Concavity in a coupling for hard-core bosons on an open chain of six sites

The bonds ⟨ij⟩ are 1–2, 2–3, 3–4, 4–5, 5–6. N bosons, at most one to a site, have H = Σ [V nᵢnⱼ − t(bᵢ†bⱼ + bⱼ†bᵢ)]. Bound the lowest eigenvalue E(V) over the whole range given, and at its midpoint the ground-state mean O of dH/dV, which is Σ nᵢnⱼ.
  (a) N = 4; t = 2 on 3–4 and 1 elsewhere; −3 ≤ V ≤ 1
  (b) N = 4; t = 3 on 3–4 and 1 elsewhere; −3 ≤ V ≤ −1
  (c) N = 4; t = 1; 1 ≤ V ≤ 5

Bounds are rounded outwards (lower ones down, upper ones up). Percentages come from the rounded numbers as printed.

(a) No off-diagonal element is positive, so by Perron–Frobenius some ground state is nonnegative and has every symmetry. Up to the site permutation (1 6)(2 5)(3 4), the amplitudes (with their weights) are ψ₁ on 111100 (2), ψ₂ on 111010 (2), ψ₃ on 111001 (2), ψ₄ on 110110 (2), ψ₅ on 110101 (2), ψ₆ on 110011 (1), ψ₇ on 101110 (2), ψ₈ on 101101 (1), ψ₉ on 011110 (1). The weight w counts the configurations that share an amplitude. H is symmetric for the squared norm Σ wψ², and ⟨H⟩ = Σ wψ(Hψ)/Σ wψ². On the amplitudes, H acts as
  (Hψ)₁ = 3Vψ₁ − ψ₂
  (Hψ)₂ = −ψ₁ + 2Vψ₂ − ψ₃ − 2ψ₄
  (Hψ)₃ = −ψ₂ + 2Vψ₃ − 2ψ₅
  (Hψ)₄ = −2ψ₂ + 2Vψ₄ − ψ₅ − ψ₇
  (Hψ)₅ = −2ψ₃ − ψ₄ + Vψ₅ − ψ₆ − ψ₈
  (Hψ)₆ = −2ψ₅ + 2Vψ₆
  (Hψ)₇ = −ψ₄ + 2Vψ₇ − ψ₈ − ψ₉
  (Hψ)₈ = −2ψ₅ − 2ψ₇ + Vψ₈
  (Hψ)₉ = −2ψ₇ + 3Vψ₉

For any positive ψ, the lowest level is a weighted average of the entry-by-entry ratios Hψ/ψ, as the overlap of ψ with that nonnegative ground state shows. So the least ratio is a lower bound (Barta). Barta's bound at the two ends:
  at V = −3, ψ = (23, 18, 9, 18, 8, 5, 23, 10, 59) gives Hψ = (−225, −176, −88, −175, −75, −46, −225, −92, −577) and E ≥ −225/23 ≥ −9.79
  at V = 1, ψ = (4, 19, 26, 24, 44, 22, 17, 39, 7) gives Hψ = (−7, −40, −55, −51, −93, −44, −36, −83, −13) and E ≥ −83/39 ≥ −2.13
A minimum of linear functions is concave, so in between E lies above the chord through these bounds: E ≥ −4.045 + 1.915V.

The trial state (6, 14, 12, 15, 13, 8, 10, 10, 8) gives
  E ≤ [−168 − 1344 − 960 − 1530 − 1482 − 208 − 660 − 460 − 160 + (216 + 784 + 576 + 900 + 338 + 128 + 400 + 100 + 192)V]/(72 + 392 + 288 + 450 + 338 + 64 + 200 + 100 + 64) = (−6972 + 3634V)/1968,
so −5.960 ≤ E(−1) ≤ −5.38. The midpoint's ground state is a trial state at both ends, so E(midpoint ± s) ≤ E(midpoint) ± sO. Thus (−2.13 + 5.38)/2 ≤ O ≤ (−5.38 + 9.79)/2, or 1.625 ≤ O ≤ 2.205. Numerically (uncertified) E(−1) ≈ −5.390 and O ≈ 1.846, so the range is 31% of |O|.

(b) Now
  (Hψ)₁ = 3Vψ₁ − ψ₂
  (Hψ)₂ = −ψ₁ + 2Vψ₂ − ψ₃ − 3ψ₄
  (Hψ)₃ = −ψ₂ + 2Vψ₃ − 3ψ₅
  (Hψ)₄ = −3ψ₂ + 2Vψ₄ − ψ₅ − ψ₇
  (Hψ)₅ = −3ψ₃ − ψ₄ + Vψ₅ − ψ₆ − ψ₈
  (Hψ)₆ = −2ψ₅ + 2Vψ₆
  (Hψ)₇ = −ψ₄ + 2Vψ₇ − ψ₈ − ψ₉
  (Hψ)₈ = −2ψ₅ − 2ψ₇ + Vψ₈
  (Hψ)₉ = −2ψ₇ + 3Vψ₉

Barta's bound at the two ends:
  at V = −3, ψ = (50, 59, 32, 55, 25, 12, 28, 15, 47) gives Hψ = (−509, −601, −326, −560, −253, −122, −285, −151, −479) and E ≥ −479/47 ≥ −10.20
  at V = −1, ψ = (18, 56, 48, 57, 49, 24, 24, 28, 15) gives Hψ = (−110, −349, −299, −355, −302, −146, −148, −174, −93) and E ≥ −349/56 ≥ −6.24
The chord gives E ≥ −4.26 + 1.98V.

The trial state (7, 15, 10, 15, 9, 4, 6, 5, 6) gives
  E ≤ [−210 − 1860 − 840 − 1800 − 972 − 72 − 312 − 150 − 72 + (294 + 900 + 400 + 900 + 162 + 32 + 144 + 25 + 108)V]/(98 + 450 + 200 + 450 + 162 + 16 + 72 + 25 + 36) = (−6288 + 2965V)/1509,
so −8.220 ≤ E(−2) ≤ −8.09. The ends then give (−6.24 + 8.09) ≤ O ≤ (−8.09 + 10.2), or 1.850 ≤ O ≤ 2.110. Numerically E(−2) ≈ −8.099 and O ≈ 1.968, so the range is 13% of |O|.

(c) Now
  (Hψ)₁ = 3Vψ₁ − ψ₂
  (Hψ)₂ = −ψ₁ + 2Vψ₂ − ψ₃ − ψ₄
  (Hψ)₃ = −ψ₂ + 2Vψ₃ − ψ₅
  (Hψ)₄ = −ψ₂ + 2Vψ₄ − ψ₅ − ψ₇
  (Hψ)₅ = −ψ₃ − ψ₄ + Vψ₅ − ψ₆ − ψ₈
  (Hψ)₆ = −2ψ₅ + 2Vψ₆
  (Hψ)₇ = −ψ₄ + 2Vψ₇ − ψ₈ − ψ₉
  (Hψ)₈ = −2ψ₅ − 2ψ₇ + Vψ₈
  (Hψ)₉ = −2ψ₇ + 3Vψ₉

Barta's bound at the two ends:
  at V = 1, ψ = (3, 13, 18, 25, 50, 28, 27, 59, 12) gives Hψ = (−4, −20, −27, −40, −80, −44, −42, −95, −18) and E ≥ −95/59 ≥ −1.62
  at V = 5, ψ = (1, 3, 7, 8, 41, 12, 9, 52, 2) gives Hψ = (12, 14, 26, 27, 126, 38, 28, 160, 12) and E ≥ 126/41 ≥ 3.07
The chord gives E ≥ −2.7925 + 1.1725V.

The trial state (0, 1, 2, 3, 10, 4, 3, 12, 1) gives
  E ≤ [−10 − 44 − 84 − 420 − 80 − 96 − 312 − 6 + (4 + 16 + 36 + 200 + 32 + 36 + 144 + 3)V]/(2 + 8 + 18 + 200 + 16 + 18 + 144 + 1) = (−1052 + 471V)/407,
so 0.725 ≤ E(3) ≤ 0.89. The ends then give (3.07 − 0.89)/2 ≤ O ≤ (0.89 + 1.62)/2, or 1.090 ≤ O ≤ 1.255. Numerically E(3) ≈ 0.882 and O ≈ 1.150, so the range is 14% of |O|.